The Ising ferromagnet in a field on a two-dimensional net with coordination 5, from its Lee–Yang zeros

The infinite net has sites A, B, C and D in each cell (r₁,r₂). The bonds are A–A(0,1), A–B(−1,0), A–C, A–C(0,−1), B–B(0,1), B–D, B–D(0,−1), C–D, C–D(0,−1), C–D(0,1) and their translates, where a bare letter means cell 0. Relative to all spins up, each bond of unlike spins has weight u = e^(−2βJ) = 2/3, and each down spin z = e^(−2βh) = 1/2. Bound p = lim (ln Z)/N per site.

Bounds are rounded outwards (lower ones down, upper ones up), and the table's gaps come from the printed numbers.

By Lee and Yang all zeros lie at z = e^(iθ), so p is the mean of g(x) = ½ ln(1/4 + (1/2)x) over x = 2 − 2cos θ in [0, 4], and g's derivatives alternate in sign. The cluster expansion p = Σ bₖzᵏ gives cₖ = ⟨cos kθ⟩ = −k bₖ, and then ⟨x⟩ = 2 − 2c₁, ⟨x²⟩ = 6 − 8c₁ + 2c₂, and so on.

A cell has four sites of coordination 5, ten bonds, two triangles and six four-rings. Expanding the density of down spins on Weitz's tree of self-avoiding walks gives:
b₁ = u⁵, so c₁ = −32/243
b₂ = (5/2)u⁸ − 3u¹⁰, so c₂ ≈ −0.09104
b₃ = (1/2)u⁹ + (17/2)u¹¹ − (47/2)u¹³ + (89/6)u¹⁵, so c₃ ≈ −0.07320
b₄ = 6u¹² + 23u¹⁴ − (585/4)u¹⁶ + 207u¹⁸ − 90u²⁰, so c₄ ≈ −0.06149
b₅ = (7/2)u¹³ + 36u¹⁵ − 3u¹⁷ − (1475/2)u¹⁹ + 1923u²¹ − (3665/2)u²³ + (6107/10)u²⁵, so c₅ ≈ −0.05452
b₆ = 3u¹⁴ + (145/4)u¹⁶ + (477/4)u¹⁸ − (2375/4)u²⁰ − (10671/4)u²² + (167875/12)u²⁴ − (91485/4)u²⁶ + (65731/4)u²⁸ − (17793/4)u³⁰, so c₆ ≈ −0.04709
The next cₖ are about −0.0398, −0.0322, −0.0242.

For k = 0, 1, …, the moments mₖ = ⟨xᵏ⟩ begin 1, 550/243, 135250/19683, then about 23.0045, 80.6988, 290.926. The means of (4 − x)xᵏ begin 422/243, 42950/19683, then about 4.48114, 11.3192, 31.8695. These means, and the rules and series below, use the unrounded cₖ.

A Gauss, Radau or Lobatto rule replaces the spectrum by a few weighted nodes with the same moments up to order K, fixing none, one or both ends of x's range as nodes. The others are the roots of a polynomial that is orthogonal under the weight which vanishes at those ends. The rule integrates a Hermite interpolant of g, whose remainder has one sign, so rules with a node at 0 give lower bounds and the others upper bounds.
K = 1: Lobatto gives (211/486) g(0) + (275/486) g(4) ≈ −0.301 + 0.229, so p ≥ −0.072.
   Gauss gives g(550/243), so p ≤ 0.162.
K = 2: Radau gives (413/1623) g(0) + 0.7455 g(2705/891) ≈ −0.176 + 0.212, so p ≥ 0.036.
   Radau gives 0.6330 g(1.257) + 0.3670 g(4) ≈ −0.041 + 0.149, so p ≤ 0.108.
K = 3: Lobatto gives 0.1685 g(0) + 0.5459 g(2.054) + 0.2856 g(4) ≈ −0.1168 + 0.0667 + 0.1158, so p ≥ 0.065.
   Gauss, from the roots of x² − 4.2618x + 2.7746, gives 0.4502 g(0.8019) + 0.5498 g(3.460) ≈ −0.0966 + 0.1878, so p ≤ 0.092.
K = 4: Radau, from the roots of x² − 5.066096x + 5.216428, gives 0.119117 g(0) + 0.4258093 g(1.43765) + 0.4550735 g(3.62845) ≈ −0.082566 − 0.006743 + 0.164908, so p ≥ 0.0755.
   Radau, from the roots of x² − 3.2706x + 1.5291, gives 0.3423 g(0.5652) + 0.4333 g(2.705) + 0.2244 g(4) ≈ −0.1078 + 0.1022 + 0.0910, so p ≤ 0.0854.

Gaps are relative to the last row's midpoint, p ≈ 0.0817.
K | p ≥ | p ≤ | gap/p
5 | 0.0792 | 0.0833 | 5.0%
6 | 0.0807 | 0.0824 | 2.1%
7 | 0.08132 | 0.08202 | 0.86%
8 | 0.08157 | 0.08187 | 0.37%
9 | 0.08168 | 0.08181 | 0.16%
These rules and 9 exact moments took 3 s. Up to K = 1 the lower rules don't beat the trivial p ≥ 0. The cluster expansion begins with about 0.06584 + 0.01138 + 0.003050 + 0.0009608 ≈ 0.08123. Over a range of z, K = 8 gives:
z | p ≥ | p ≤
1/10 | 0.013649 | 0.013650
1/4 | 0.036220 | 0.036222
1/2 | 0.08157 | 0.08187
3/4 | 0.1385 | 0.1470
9/10 | 0.166 | 0.204

The magnetization is M = ⟨(3/4)/(1/4 + (1/2)x)⟩. That function's derivatives have the opposite signs, so the K = 9 rules swap sides and give 0.7901 ≤ M ≤ 0.7926. Using only |cₖ| ≤ 1 beyond order 9 would leave a gap of 0.00036 in p, 2.8 times the one in the row K = 9.